Nucleation of superconductivity in a film in a stepped magnetic field

The linearized Ginzburg–Landau operator H = −∂²/∂x² + (−i∂/∂y − A(x))² + V(x) acts in the continuum strip, with ∂ψ/∂x = 0 at x = 0 and ∂ψ/∂x = 0 at x = 3. The field B = A′ is 0 for 0 < x < 1 and 0.5 for 1 < x < 3, and A(0) = 0. V is −0.5 for 1 < x < 3, and otherwise 0. Enclose E, the bottom of the spectrum.

Bounds are rounded outwards (lower ones down, upper ones up), and the least values of G and the parabolas' minima are rounded down. Gaps come from the printed numbers.

Here A = 0 and ½x − 0.5 in turn. For ψ = e^(iky)f(x), the potential for f is (A − k)² + V, with lowest level E(k).

From above, take f = 39 + 20x − 4x² on 0 < x < 3.
x | ∫f² | ∫f′² | ∫Af² | ∫A²f²
0 to 1 | 34403/15 | 784/3 | 0 | 0
1 to 3 | 114286/15 | 224/3 | 59567/15 | 281422/105
The best k is ⟨A⟩ ≈ 0.4006, with energy 0.0339 + 0.2704 − 0.1605 − 0.3843 (the last from V), so E ≤ −0.240.

At k = 0.4, for any continuous F, expanding ∫(f′ + Ff)² ≥ 0 bounds E(k) by the least of G = F′ − F² + (A − 0.4)² + V.
x | F | G | least
0 to 0.25 | −0.44x | −0.28 − 0.1936x² | −0.293
0.25 to 0.5 | −0.01 − 0.4x | −0.2401 − 0.008x − 0.16x² | −0.285
0.5 to 0.75 | −0.03 − 0.36x | −0.2009 − 0.0216x − 0.1296x² | −0.290
0.75 to 1 | −0.09 − 0.28x | −0.1281 − 0.0504x − 0.0784x² | −0.257
1 to 1.25 | −0.61 + 0.24x | 0.1779 − 0.6072x + 0.1924x² | −0.281
1.25 to 1.5 | −0.61 + 0.24x | 0.1779 − 0.6072x + 0.1924x² | −0.300
1.5 to 1.75 | −0.67 + 0.28x | 0.1411 − 0.5248x + 0.1716x² | −0.261
1.75 to 2 | −0.6 + 0.24x | 0.19 − 0.612x + 0.1924x² | −0.292
2 to 2.25 | −0.6 + 0.24x | 0.19 − 0.612x + 0.1924x² | −0.265
2.25 to 2.5 | −0.42 + 0.16x | 0.2936 − 0.7656x + 0.2244x² | −0.293
2.5 to 2.75 | −0.22 + 0.08x | 0.3416 − 0.8648x + 0.2436x² | −0.298
2.75 to 3 | 0 | 0.31 − 0.9x + 0.25x² | −0.275
The boundary terms have the right sign, as F(0) = 0 ≥ 0 and F(3) = 0 ≤ 0, so E(0.4) ≥ −0.300, against an uncertified estimate of −0.255.

A ranges from 0 to 1, and beyond those k the potential only rises. In between, E(k) − k² is a minimum of functions linear in k, so it's concave and lies above its chords. Fine step potentials bound E(k) at each node:
k | E(k) ≥ | parabola below E back to the last node (rounded) | its minimum
0 | −0.126 | – | –
0.4 | −0.256 | k² − 0.7250k − 0.1260 | −0.258 at 0.36
0.5 | −0.254 | k² − 0.8800k − 0.0640 | −0.258 at 0.44
1 | −0.028 | k² − 1.0480k + 0.0200 | −0.255 at 0.52
The weakest stretch, 0.4 to 0.5, gives E ≥ −0.258.

Finite elements at k = 0.439 give E ≤ −0.256443. Adding nodes where the bound is weakest, with each E(k) bounded to five places:
nodes | weakest k | lower | gap/max abs(B) | seconds
2 | 0.45 | −0.330 | 0.15 | 0.07
4 | 0.44 | −0.25721 | 0.0015 | 0.1
7 | 0.43 | −0.256513 | 1.4e-4 | 0.2
8 | 0.44 | −0.256467 | 4.8e-5 | 0.2
With 8 nodes, the parabolas stay above the unrounded upper bound outside [0.43, 0.45], so any minimizing k lies there.

At k = 0.439, ⟨x⟩ ≈ 1.79, ⟨(A − k)²⟩ ≈ 0.109 and E″ ≈ 1.4, and the regions hold 0.1939 and 0.8061 of the state (uncertified). The commutator bound H ≥ B + V ≥ 0 is false here, as it omits a boundary term.